A renormalized lower bound for the spin-½ Heisenberg chain with off-diagonal exchange

Each site n ∈ ℤ has a spin Sₙ of length ½ (ħ = 1), and

H = Σₙ [Sₙ·Sₙ₊₁ + 0.5 (SᶻₙSˣₙ₊₁ + SˣₙSᶻₙ₊₁)].

Bound the ground-state energy per site, e, by consistent marginals that a matrix-product tensor compresses.

Bounds are rounded outwards (lower ones down, upper ones up). Gaps come from the printed numbers.

Turning every second spin by π about y makes the summand −SˣₙSˣₙ₊₁ + SʸₙSʸₙ₊₁ − SᶻₙSᶻₙ₊₁ − 0.5 (SᶻₙSˣₙ₊₁ + SˣₙSᶻₙ₊₁), and all below is in that frame. Take the matrix-product state with A(↑) = [[−4, 4], [4, 0]] and A(↓) = [[9, 2], [2, −1]]. On the entries 11, 12, 22 of a symmetric M, its transfer map M → ΣAMAᵀ is [[97, 4, 20], [2, 11, −2], [20, −4, 1]], with leading eigenvalue 101.05. Contracting with the fixed point [[0.834, 0.015], [0.015, 0.166]] (shown rounded) on both sides gives ⟨SˣₙSˣₙ₊₁⟩ = 0.1499, ⟨SʸₙSʸₙ₊₁⟩ = −0.0941, ⟨SᶻₙSᶻₙ₊₁⟩ = 0.1511, ⟨SᶻₙSˣₙ₊₁⟩ = 0.0632 and ⟨SˣₙSᶻₙ₊₁⟩ = 0.0632, so e ≤ −0.4583. Bond dimension χ = 48 gives e ≤ −0.46414. The best product state found has −0.37500, which puts the correlation energy at about 0.08914. Gaps to −0.46414, in brackets below, are fractions of that.

Minimizing the energy over density matrices of a window whose left and right marginals agree gives e ≥ −0.75001 on 2 sites (321%), −0.515 on 3 (57%), −0.515 on 4 (57%), −0.484 on 5 (22%), −0.484 on 6 (22%) and −0.4741 on 7 (11%), the last in 4 s.

Beyond six sites, keep only ω = (1⊗W⊗1)ρ(1⊗W⊗1)ᵀ, of side 4χ², where W sends the inner spins to the product of their matrices: ↑↑ → [[32, −16], [−16, 16]], ↑↓ → [[−28, −12], [36, 8]], ↓↑ → [[−28, 36], [−12, 8]], ↓↓ → [[85, 16], [16, 5]], and so on. If R and L multiply in one more spin's matrix on the right and on the left, the next length's ω′ ⪰ 0 has tr_right ω′ = (1⊗R)ω(1⊗R)ᵀ and tr_left ω′ = (L⊗1)ω(L⊗1)ᵀ. The true state meets all these conditions whatever the tensor, so each entry below is a lower bound on e. A column ends when it stalls, closes the gap or grows costly.

sites | side of ρ | the tensor above | a χ = 3 tensor with energy −0.46323 | a χ = 4 tensor with energy −0.46384
8 | 256 | −0.4741 (11%), 0.3 s | −0.4741 (11%), 0.8 s | −0.4741 (11%), 4 s
12 | 4096 | −0.4715 (8.3%), 0.6 s | −0.4680 (4.3%), 2 s | −0.4678 (4.1%), 15 s
16 | 65536 | −0.4714 (8.1%), 0.8 s | −0.4665 (2.6%), 3 s | −0.4660 (2.1%), 28 s
24 | 2²⁴ | not run | −0.4659 (2.0%), 6 s | −0.46506 (1.0%), 55 s
32 | 2³² | not run | −0.4659 (2.0%), 8 s | not run

Compression leaves a gap of 0.00092 at best in this table, 11 times smaller than the 0.00996 of seven full sites. A random χ = 2 tensor gives −0.4707 (7.4%) on 12 sites, which beats the tensor above there. Altogether −0.46506 ≤ e ≤ −0.46414. The lower bound comes from the table's entry for 24 sites and χ = 4, and the upper from the state with χ = 48, by separate certificates that are not printed.

uncertified mean, in the turned frame | optimum on 24 sites, χ = 4 | a trial state of large χ
SˣₙSˣₙ₊₁ | 0.1514 | 0.1514
SʸₙSʸₙ₊₁ | −0.1191 | −0.1160
SᶻₙSᶻₙ₊₁ | 0.1514 | 0.1514
SᶻₙSˣₙ₊₁ | 0.0432 | 0.0454
SˣₙSᶻₙ₊₁ | 0.0432 | 0.0454